Which solvable potential comes closest to a potential that changes its power in two dimensions?

In the continuum in two dimensions, H = −∇² + V(r) (ħ = 1, mass ½), with V(r) = 4r²/(1 + r). With n radial nodes, bound the levels (n = 0, |m| = 1), (n = 1, m = 0), (n = 1, |m| = 1) and (n = 2, m = 0) by pointwise comparison with solvable potentials. Errors, in brackets, are relative to the kinetic energy.

Bounds are rounded outwards (lower ones down, upper ones up). Errors and the gap come from the printed numbers.

Let U be V plus the centrifugal term. If U − W ≥ c everywhere, min–max puts each level above c plus W's level, and U − W ≤ c puts it below. Each c is proved in interval arithmetic, for rounded parameters. Only some of the forms tried are listed. On each side the last is the best, leaving aside any that barely improves on a simpler one. Errors are measured from the middle of the node count's interval.

For n = 0, |m| = 1, U = 4r²/(1 + r) + 0.75/r², and a validated node count gives 5.0984 < E < 5.0985, with a kinetic energy near 2.11.
- The Coulomb form, W = s(s − 1)/r² − b/r, has the level −b²/(2n + 2s)². With s = 1.5 and b = 3.96: W = 0.75/r² − 3.96/r and U − W ≥ 5.902, tightest at r ≈ 1.1. Adding −(3.96/3)² ≈ −1.7424 gives E ≥ 4.15 (45%).
- The Pöschl–Teller form, W = α²s(s − 1)/sinh²(αr) − α²b(b + 1) sech²(αr), has the level −α²(b − s − 2n)² if b > s + 2n. With α = 0.38, s = 1.46 and b = 8.51: W = 0.09697904/sinh²(0.38r) − 11.68630644 sech²(0.38r) and U − W ≥ 12.2415, tightest at r ≈ 0.70 and 1.7. Adding −(0.38·7.05)² ≈ −7.1770 gives E ≥ 5.064 (1.6%).
- From below, the search found no gain from moving s away from 1.5 in the Coulomb form.
- The oscillator form, W = s(s − 1)/r² + b²r², has the level b(4n + 2s + 1). With s = 1.5 and b = 1.1: W = 0.75/r² + 1.21r² and U − W ≤ 0.897, tightest at r ≈ 1.4. Adding 1.1·4 ≈ 4.400 gives E ≤ 5.30 (9.6%).
- The trigonometric Rosen–Morse form, W = s(s − 1)α²/sin²(αr) − bα cot(αr), has the level −b²/(2n + 2s)² + α²(n + s)² inside a wall at π/α. With α = 0.87, s = 2.02 and b = 4.33: W = 1.55951676/sin²(0.87r) − 3.7671 cot(0.87r) and U − W ≤ 3.321, tightest at r ≈ 0.72 and 1.8. Adding 1.7574² − (4.33/4.04)² ≈ 1.940 gives E ≤ 5.27 (8.1%).
- From above, the search found no gain from moving s away from 1.5 in the oscillator form.
The gap is 9.8%. This is how far the two best curves lie from U:
r | 0.44 | 0.79 | 1.2 | 1.8 | 2.4
probability inside r | 2% | 15% | 46% | 85% | 98%
Pöschl–Teller, below | 0.099 | 0.004 | 0.020 | 0.002 | 0.169
trigonometric Rosen–Morse, above | 0.732 | 0.009 | 0.078 | 0.002 | 0.621

For n = 1, m = 0, U = 4r²/(1 + r) − 0.25/r², and a validated node count gives 6.983 < E < 6.984, with a kinetic energy near 2.80.
- Pöschl–Teller, with α = 0.4, s = 0.5 and b = 8.21: W = −0.04/sinh²(0.4r) − 12.098256 sech²(0.4r) and U − W ≥ 12.084, tightest at r ≈ 0 and 2.0. Adding −(0.4·5.71)² ≈ −5.217 gives E ≥ 6.86 (4.4%).
- Trigonometric Rosen–Morse, with α = 0.88, s = 1.29 and b = 3.38: W = 0.28970304/sin²(0.88r) − 2.9744 cot(0.88r) and U − W ≤ 4.561, tightest at r ≈ 0.39 and 2.3. Adding 2.0152² − (3.38/4.58)² ≈ 3.516 gives E ≤ 8.08 (39%).
- Oscillator, with s = 0.5 and b = 1: W = −0.25/r² + r² and U − W ≤ 1.393, tightest at r ≈ 1.7. Adding 1·6 ≈ 6.000 gives E ≤ 7.40 (15%).

For n = 1, |m| = 1, U = 4r²/(1 + r) + 0.75/r², and a validated node count gives 8.8393 < E < 8.8394, with a kinetic energy near 3.49.
- Pöschl–Teller, with α = 0.3, s = 1.45 and b = 12.9: W = 0.058725/sinh²(0.3r) − 16.1379 sech²(0.3r) and U − W ≥ 16.8035, tightest at r ≈ 2.5. Adding −(0.3·9.45)² ≈ −8.0372 gives E ≥ 8.766 (2.1%).
- Oscillator, with s = 1.5 and b = 0.929: W = 0.75/r² + 0.863041r² and U − W ≤ 1.885, tightest at r ≈ 2.1. Adding 0.929·8 ≈ 7.432 gives E ≤ 9.32 (14%).
- Trigonometric Rosen–Morse, with α = 0.68, s = 2.25 and b = 6.72: W = 1.3005/sin²(0.68r) − 4.5696 cot(0.68r) and U − W ≤ 5.357, tightest at r ≈ 0.68 and 2.6. Adding 2.21² − (6.72/6.5)² ≈ 3.815 gives E ≤ 9.18 (9.8%).

For n = 2, m = 0, U = 4r²/(1 + r) − 0.25/r², and a validated node count gives 10.476 < E < 10.477, with a kinetic energy near 4.08.
- Pöschl–Teller, with α = 0.3, s = 0.5 and b = 13.5: W = −0.0225/sinh²(0.3r) − 17.6175 sech²(0.3r) and U − W ≥ 17.569, tightest at r ≈ 2.9. Adding −(0.3·9)² ≈ −7.290 gives E ≥ 10.27 (5.1%).
- Trigonometric Rosen–Morse, with α = 0.66, s = 1.64 and b = 5.92: W = 0.45720576/sin²(0.66r) − 3.9072 cot(0.66r) and U − W ≤ 6.764, tightest at r ≈ 0.46 and 3.1. Adding 2.4024² − (5.92/7.28)² ≈ 5.110 gives E ≤ 11.88 (34%).
- Oscillator, with s = 0.5 and b = 0.877: W = −0.25/r² + 0.769129r² and U − W ≤ 2.347, tightest at r ≈ 2.4. Adding 0.877·10 ≈ 8.770 gives E ≤ 11.12 (16%).

By these comparisons, the step from (n = 0, |m| = 1) up to (n = 1, m = 0) is between 1.59 and 2.34, which proves their order.